Cutting the cation of acridine into fragments: lower bounds in the Hubbard model

The neutral parent is C₁₃H₉N, with the SMILES c1ccc2nc3ccccc3cc2c1. Its 14 heavy atoms, numbered in that order, have one π orbital each, and the 16 bonds are 1–2–…–14, 1–14, 4–13 and 6–11. The Hamiltonian is H = −t Σ hᵢⱼ + Σ εᵢnᵢ + U Σ nᵢ↑nᵢ↓, where hᵢⱼ = Σσ (c†ᵢσ cⱼσ + h.c.) hops along a bond. Here t = 1 and U = 4, so energies are in units of t. The site energy εᵢ is −0.5 on nitrogen 5, and 0 elsewhere.

We bound E₀, the lowest energy of this finite lattice model with 13 π electrons, using interacting pieces of at most six atoms.

Bounds are rounded outwards (lower ones down, upper ones up), unless marked “about”. Gaps and percentages come from the printed numbers.

From above, the best determinant found gives −8.626 and a matrix-product state of bond dimension 200 gives E₀ ≤ −10.723, with a hopping energy of −15.7. For a lower bound, put xᵢ = nᵢ − 1 and qᵢ = xᵢ²/2. Since Σxᵢ = −1, the on-site terms equal 4Σqᵢ − 0.5x₅ − 2.5, and any multiple μ(Σxᵢ + 1) can be subtracted. If H is cut into pieces, E₀ is at least the sum of their lowest eigenvalues, each taken over all electron numbers N and spins S (Anderson's bound).

Start with the hexagons. Each term is shared equally among those of the three pieces that contain it. Here μ = −1.2, which leaves a constant of −1.3. Like pieces share a row.

piece | how many | N, S | energy ≥
−(h₁₂ + h₁,₁₄ + h₂₃ + h₃₄ + h₁₃,₁₄) − 0.5h₄,₁₃ + 4(q₁ + q₂ + q₃ + q₁₄) + 2(q₄ + q₁₃) + 1.2(x₁ + x₂ + x₃ + x₁₄) + 0.6(x₄ + x₁₃) | 2 | 6, 0 | −3.733
−(h₄₅ + h₅₆ + h₁₁,₁₂ + h₁₂,₁₃) − 0.5(h₄,₁₃ + h₆,₁₁) + 2(q₄ + q₆ + q₁₁ + q₁₃) + 4(q₅ + q₁₂) + 0.6(x₄ + x₆ + x₁₁ + x₁₃) + 0.7x₅ + 1.2x₁₂ | 1 | 6, 0 | −3.658

So E₀ ≥ −1.3 − 2×3.733 − 3.658 = −12.424. The pieces' ground states disagree: ⟨h₄,₁₃⟩ is 0.76 in {1, 2, 3, 4, 13, 14} but 0.97 in {4, 5, 6, 11, 12, 13} (the symmetry-averaged trial state has 0.85). Moving a little of a term to the piece where it contributes the higher energy raises the sum.

The next table tunes the shares, then adds a free-electron piece that spans the whole graph (its minimum is −Σ|one-electron levels|), and then lets overlapping pieces trade terms Sᵢ·Sⱼ, xᵢxⱼ and longer hops that cancel in the sum. Each entry has its own tuned μ.

pieces | how many | atoms in each | equal | tuned | free piece | trades | gap/hopping energy | seconds
bonds | 16 | 2 | −21.11 | −21.00 | −16.73 | −16.73 | 38% | 0.4
stars (an atom and its neighbours) | 14 | 3–4 | −14.06 | −13.07 | −13.07 | −12.94 | 14% | 1.3
connected triples | 22 | 3 | −15.20 | −14.50 | −14.17 | −13.78 | 19% | 1.7
hexagons | 3 | 6 | −12.38 | −12.31 | −12.31 | −12.14 | 9.0% | 4.2
connected sets of four | 34 | 4 | −14.89 | −12.68 | −12.68 | −12.37 | 10% | 5.8
bonds with all their neighbours | 16 | 4–6 | −13.78 | −12.32 | −12.32 | −12.03 | 8.3% | 15

For the bonds with all their neighbours, the three steps remove 48%, 0% and 9% of the equal shares' gap. Without the free piece, the tuned bonds do worse than simply dropping U, which gives about −19.36.

Here is a whole certificate on the hexagons, with the shares from the column “trades” rounded. Here μ = −1.37, which leaves a constant of −1.13. Copies are images under the symmetry (1↔9, 2↔8, 3↔7, 4↔6, 10↔14, 11↔13). A piece's slack is its mean in the symmetry-averaged trial state less its bound.

piece | copies | N, S | energy ≥ | slack
−(h₁₂ + h₁,₁₄ + h₂₃) − 0.05(h₁₄ + h₂,₁₃) + 0.05(h₁,₁₃ + h₂₄) − 0.87h₃₄ − 0.14(h₃,₁₃ + h₄,₁₄) + 0.01h₃,₁₄ − 0.41h₄,₁₃ − 0.86h₁₃,₁₄ + 4(q₁ + q₂ + q₃ + q₁₄) + 2.23q₄ + 2.14q₁₃ + 1.37(x₁ + x₂) + 1.36(x₃ + x₁₄) + 0.69x₄ + 0.64x₁₃ + 0.06x₄x₁₃ + 0.14S₄·S₁₃ | 2 | 5, 1/2 | −3.241 | 0.289
−0.85(h₄₅ + h₅₆ + h₁₁,₁₂ + h₁₂,₁₃) + 0.12h₄₆ − 0.13(h₄,₁₁ + h₆,₁₃) − 0.15(h₄,₁₂ + h₅,₁₁ + h₅,₁₃ + h₆,₁₂) − 0.41(h₄,₁₃ + h₆,₁₁) − 0.03h₅,₁₂ + 0.14h₁₁,₁₃ + 1.77(q₄ + q₆) + 4(q₅ + q₁₂) + 1.86(q₁₁ + q₁₃) + 0.5(x₄ + x₆) + 0.9x₅ + 0.55(x₁₁ + x₁₃) + 1.4x₁₂ − 0.06(x₄x₁₃ + x₆x₁₁) − 0.14(S₄·S₁₃ + S₆·S₁₁) | 1 | 5, 1/2 | −2.655 | 0.501
0.05(h₁₄ + h₂,₁₃ + h₆₉ + h₈,₁₁) − 0.05(h₁,₁₃ + h₂₄ + h₆₈ + h₉,₁₁) − 0.13(h₃₄ + h₆₇) + 0.14(h₃,₁₃ + h₄,₁₄ + h₆,₁₀ + h₇,₁₁) − 0.01(h₃,₁₄ + h₇,₁₀) − 0.15(h₄₅ + h₅₆ + h₁₁,₁₂ + h₁₂,₁₃) − 0.12h₄₆ + 0.13(h₄,₁₁ + h₆,₁₃) + 0.15(h₄,₁₂ + h₅,₁₁ + h₅,₁₃ + h₆,₁₂) − 0.18(h₄,₁₃ + h₆,₁₁) + 0.03h₅,₁₂ − 0.14(h₁₀,₁₁ + h₁₁,₁₃ + h₁₃,₁₄) + 0.01(x₃ + x₇ + x₁₀ + x₁₄) + 0.18(x₄ + x₆ + x₁₁ + x₁₃) − 0.03(x₅ + x₁₂) | 1 | free | −1.923 | 0.387

So E₀ ≥ −1.13 − 2×3.241 − 2.655 − 1.923 = −12.190. The slacks of all copies add up to 1.466, which is this certificate's gap up to rounding, and 39% of that lies in the piece on {1, 2, 3, 4, 13, 14} and its image. The best entry in the table of all the cuts gives −12.03 ≤ E₀ ≤ −10.723.